Certified bond orders and spin correlations of cyclooctatetraene in the Hubbard model

The molecule is C₈H₈, with the SMILES C1=CC=CC=CC=C1. Its eight carbons, numbered in that order, have one π orbital each, and the eight bonds are 1–2–…–8 and 1–8. The Hamiltonian is H = −t Σ hᵢⱼ + U Σ nᵢ↑nᵢ↓, where hᵢⱼ = Σσ (c†ᵢσ cⱼσ + h.c.) hops along a bond. Here t = 1 and U = 6, so energies are in units of t.

Consider the lowest state of this finite lattice model with eight π electrons and total spin S = Sᶻ = 0, or the equal mixture if there are several. We bound its expectation values of four local operators X, such as h₁₂, n₁↑n₁↓ and S₁·S₂. A bond's order is ⟨hᵢⱼ⟩/2.

Bounds are rounded outwards (lower ones down, upper ones up). Ratios and percentages come from the printed numbers.

The Hückel levels are ±2, ±1.414 (twice) and 0 (twice), so eight free electrons leave an open shell, with two in the two orbitals at 0. A Lanczos vector of spin 0 over 4900 determinants shows that the lowest singlet has ⟨H⟩ ≤ −3.4086, against −2.5924 for the best determinant found, a correlation energy of 0.8162. So that singlet's ⟨X⟩ lies between the least and greatest values over all moments that obey its ceiling on ⟨H⟩, make ⟨A†B⟩ a positive semidefinite matrix, and have ⟨A†Z⟩ = 0 for Z = Σnᵢ − 8 and the total Sᶻ and S⁺. They are also invariant under spin rotations, particle–hole conjugation and the 16 permutations of the atoms that preserve H. A and B run over 1, cᵢσ, nᵢ, nᵢ↑nᵢ↓, cᵢ↑cᵢ↓ and the spins Sᵢ and the families below, together with adjoints, spin-rotated images and i ↔ j.

level | added | moments | ⟨H⟩ ≥ | room under the ceiling | room/correlation energy | seconds for all X
1 | nᵢ↓cᵢ↑ on the 8 atoms | 23 | −4.2463 | 0.8377 | 103% | 0.3
2 | Sᶻᵢcⱼ↑ + S⁻ᵢcⱼ↓ on the 8 bonds; Sᶻᵢcₖ↑ + S⁻ᵢcₖ↓ on the 8 pairs i, k two bonds apart; c†ᵢσ cⱼσ′ and cᵢσ cⱼσ′ on the 8 bonds | 74 | −3.6148 | 0.2062 | 25% | 0.6
3 | Sᵢ×Sⱼ on the 8 bonds; S⁺ᵢcⱼ↓ on the 8 bonds; nᵢcⱼ↑ on the 8 bonds; the spin-½ parts of c†cc, one factor per atom, on the 8 connected triples | 183 | −3.5471 | 0.1385 | 17% | 1.4
4 | stationarity conditions, ⟨[H, A†B]⟩ = 0, true of any eigenstate, for A and B of the form cᵢ↑ or nᵢ↓cᵢ↑ | 184 | −3.5461 | 0.1375 | 17% | 1.5

Each end of each interval on ⟨X⟩ has its own verified certificate.

X | level 1 | level 2 | level 3 | level 4 | symmetry-averaged trial state
h₁₂ | [0.54, 1.12] | [0.63, 0.95] | [0.659, 0.916] | [0.742, 0.853] | 0.773
n₁↑n₁↓ | [0.019, 0.115] | [0.035, 0.088] | [0.0389, 0.0816] | [0.0527, 0.0711] | 0.0578
S₁·S₂ | [−0.73, 0.51] | [−0.443, −0.308] | [−0.419, −0.338] | [−0.403, −0.340] | −0.385
S₁·S₃ | [−0.73, 0.73] | [−0.02, 0.21] | [0.020, 0.198] | [0.020, 0.193] | 0.149

Level 3 proves that the spins on atoms 1 and 3 are ferromagnetically correlated. Stationarity narrows the intervals by 3% for S₁·S₃ up to 57% for n₁↑n₁↓.

A worse trial state raises the ceiling. At level 3 the interval for h₁₂ then grows like this:

ceiling raised by | room | interval | width/√room
0 | 0.1385 | [0.659, 0.916] | 0.69
0.1 | 0.2385 | [0.614, 0.950] | 0.69
0.4 | 0.5385 | [0.515, 1.016] | 0.68
2 | 2.1385 | [0.195, 1.158] | 0.66

From the first row to the third, the width goes as the room to the power 0.49, near the ½ expected if the least energy at fixed ⟨X⟩ is quadratic in ⟨X⟩.